Klein–Gordon levels of a spinless particle in the cut-off Coulomb potential, from both sides

In the continuum in two dimensions (ħ = c = 1, unit mass), (E − V)²ψ = (1 − ∇²)ψ with V = −2/(r + 10). Bound the lowest positive E for m = 0, |m| = 1 and |m| = 2. Errors are relative to the binding energy 1 − E.

Bounds are rounded outwards (lower ones down, upper ones up). Errors come from the printed numbers.

In each sector, and for any φ(r), completing a square gives 1 − ∇² ≥ M = 1 + φ′ + (2|m| + 1)φ/r − φ². A solution needs (E − V)² ≥ M somewhere, and V ≤ 0, so E ≥ inf L with L = V + √M. From above, a trial energy E < 1 is at or above the level once ⟨(E − V)²⟩ ≥ 1 + ⟨p²⟩ in some state, so any reduced radial function u gives E ≤ ⟨V⟩ + √(1 + ⟨p²⟩ − ⟨V²⟩ + ⟨V⟩²). From a simple start, and with coefficients from convex optimization, each step adds the term that does best and can be rounded and proved in interval arithmetic, with near ties going to the shorter formula. A few of the others, picked by rank, are compared with it, using unrounded and uncertified optima. The tables give L at a few radii, the lower bound's error, and the time to round and prove it. Errors are measured from the middle of a validated node count's interval.

Take m = 0.
1. With φ = 0.2, M = 0.2/r + 0.96 and L ≥ 0.859, tightest at r ≈ 2.9.
2. Adding e^(−0.2r) removes 96% of the error. That gain would be 99% as large with r/(5 + r) and 42% with r/(20 + r). With φ = 0.33 − 0.312e^(−0.2r), M = 0.33/r + 0.8911 − 0.312e^(−0.2r)/r + 0.26832e^(−0.2r) − 0.097344e^(−0.4r) and L ≥ 0.87601, tightest at r ≈ 1.5 and 7.2.
3. Adding r/(4 + r²) removes 69% of the error. That gain would be 96% as large with e^(−r) and 47% with e^(−2r). With φ = 0.325 − 0.3233e^(−0.2r) + 0.0375r/(4 + r²), M = 0.325/r + 0.894375 − 0.3233e^(−0.2r)/r + 0.274805e^(−0.2r) − 0.10452289e^(−0.4r) + 0.075/(4 + r²) − 0.024375r/(4 + r²) + 0.0242475r e^(−0.2r)/(4 + r²) − 0.07640625r²/(4 + r²)² and L ≥ 0.87656, tightest at r ≈ 0.40, 2.0 and 6.7.
A node count gives 0.8768058 < E < 0.8768059.
step | L(0.4) | L(1.8) | L(4) | L(7.1) | L(10) | error | time
1 | 1.016 | 0.865 | 0.862 | 0.877 | 0.890 | 14% | 10 ms
2 | 0.88510 | 0.87613 | 0.87668 | 0.87608 | 0.87694 | 0.65% | 50 ms
3 | 0.87657 | 0.87657 | 0.87679 | 0.87658 | 0.87763 | 0.20% | 0.2 s
u = √r e^(−0.2r) has ⟨p²⟩ = 1/25 = 0.04, ⟨V⟩ ≈ −0.13969 and ⟨V²⟩ ≈ 0.02031, so the root is about 1.01941 and E ≤ 0.8798 (2.4%). u = √r e^(−0.34√(r² + 36)) has ⟨p²⟩ ≈ 0.0387359, ⟨V⟩ ≈ −0.1420836 and ⟨V²⟩ ≈ 0.0207435, so the root is about 1.0189113 and E ≤ 0.876828 (0.018%). The Schrödinger level, near 0.877264 with its rest mass, is too high by about 0.37%.

Take |m| = 1.
1. With φ = 0.22, M = 0.66/r + 0.9516 and L ≥ 0.9049, tightest at r ≈ 6.7.
2. Adding r/√(100 + r²) removes 94% of the error. That gain would be 99% as large with r e^(−0.05r). With φ = 0.057 + 0.259r/√(100 + r²), M = 0.171/r + 0.996751 + 1.036/√(100 + r²) − 0.029526r/√(100 + r²) − 0.067081r²/(100 + r²) − 0.259r²/(100 + r²)^(3/2) and L ≥ 0.91167, tightest at r ≈ 11.
3. Adding r/(5 + r) removes 50% of the error. That gain would be 77% as large with r e^(−r). With φ = 0.006 + 0.12r/√(100 + r²) + 0.2205r/(5 + r), φ′ + 3φ/r = 0.018/r + 0.12(400 + 3r²)/(100 + r²)^(3/2) + 0.2205(20 + 3r)/(5 + r)² and L ≥ 0.91187, tightest at r ≈ 3.1 and 9.1.
A node count gives 0.9120703 < E < 0.9120704.
step | L(2) | L(4.9) | L(8.1) | L(12) | L(20) | error | time
1 | 0.9654 | 0.9080 | 0.9059 | 0.9124 | 0.9256 | 8.2% | 20 ms
2 | 0.91707 | 0.91181 | 0.91187 | 0.91172 | 0.91430 | 0.46% | 70 ms
3 | 0.91225 | 0.91198 | 0.91189 | 0.91208 | 0.91433 | 0.23% | 0.1 s
u = r^(3/2) e^(−0.22r) has ⟨p²⟩ = 0.0484, ⟨V⟩ ≈ −0.11030 and ⟨V²⟩ ≈ 0.01276, so the root is about 1.02362 and E ≤ 0.9134 (1.5%). u = r^(3/2) e^(−0.312√(r² + 64)) has ⟨p²⟩ ≈ 0.04816821, ⟨V⟩ ≈ −0.11150496 and ⟨V²⟩ ≈ 0.01286920, so the root is about 1.02358799 and E ≤ 0.912084 (0.016%).

Take |m| = 2.
1. With φ = 0.23, M = 1.15/r + 0.9471 and L ≥ 0.9302, tightest at r ≈ 11.
2. Adding e^(−0.1r) removes 96% of the error. That gain would be 92% as large with r/(25 + r²). With φ = 0.289 − 0.23e^(−0.1r), M = 1.445/r + 0.916479 − 1.15e^(−0.1r)/r + 0.15594e^(−0.1r) − 0.0529e^(−0.2r) and L ≥ 0.93381, tightest at r ≈ 8.1 and 17.
3. Adding 1/(5 + r) removes 60% of the error. That gain would be 96% as large with r e^(−0.2r). With φ = 0.31 − 0.13e^(−0.1r) − 0.885/(5 + r), M = 1.55/r + 0.9039 − 0.65e^(−0.1r)/r + 0.0936e^(−0.1r) − 0.0169e^(−0.2r) − 4.425/(r(5 + r)) + 0.5487/(5 + r) − 0.2301e^(−0.1r)/(5 + r) + 0.101775/(5 + r)² and L ≥ 0.933893, tightest at r ≈ 6.0 and 15.
A node count gives 0.93394774 < E < 0.93394775.
step | L(5) | L(8.3) | L(12) | L(18) | L(30) | error | time
1 | 0.9516 | 0.9327 | 0.9303 | 0.9341 | 0.9427 | 5.7% | 20 ms
2 | 0.93489 | 0.93383 | 0.93388 | 0.93382 | 0.93507 | 0.21% | 70 ms
3 | 0.933923 | 0.933927 | 0.933918 | 0.933937 | 0.93505 | 0.083% | 0.1 s
u = r^(5/2) e^(−0.22r) has ⟨p²⟩ = 0.0484, ⟨V⟩ ≈ −0.089169 and ⟨V²⟩ ≈ 0.008362, so the root is about 1.023713 and E ≤ 0.93455 (0.91%). u = r^(5/2) e^(−0.288√(r² + 100)) has ⟨p²⟩ ≈ 0.04907409, ⟨V⟩ ≈ −0.09013586 and ⟨V²⟩ ≈ 0.00843592, so the root is about 1.02409113 and E ≤ 0.9339553 (0.011%).

Without the node counts, the best bounds above put the steps from one of these levels to the next between 0.03504 and 0.03553, and between 0.02180 and 0.02209.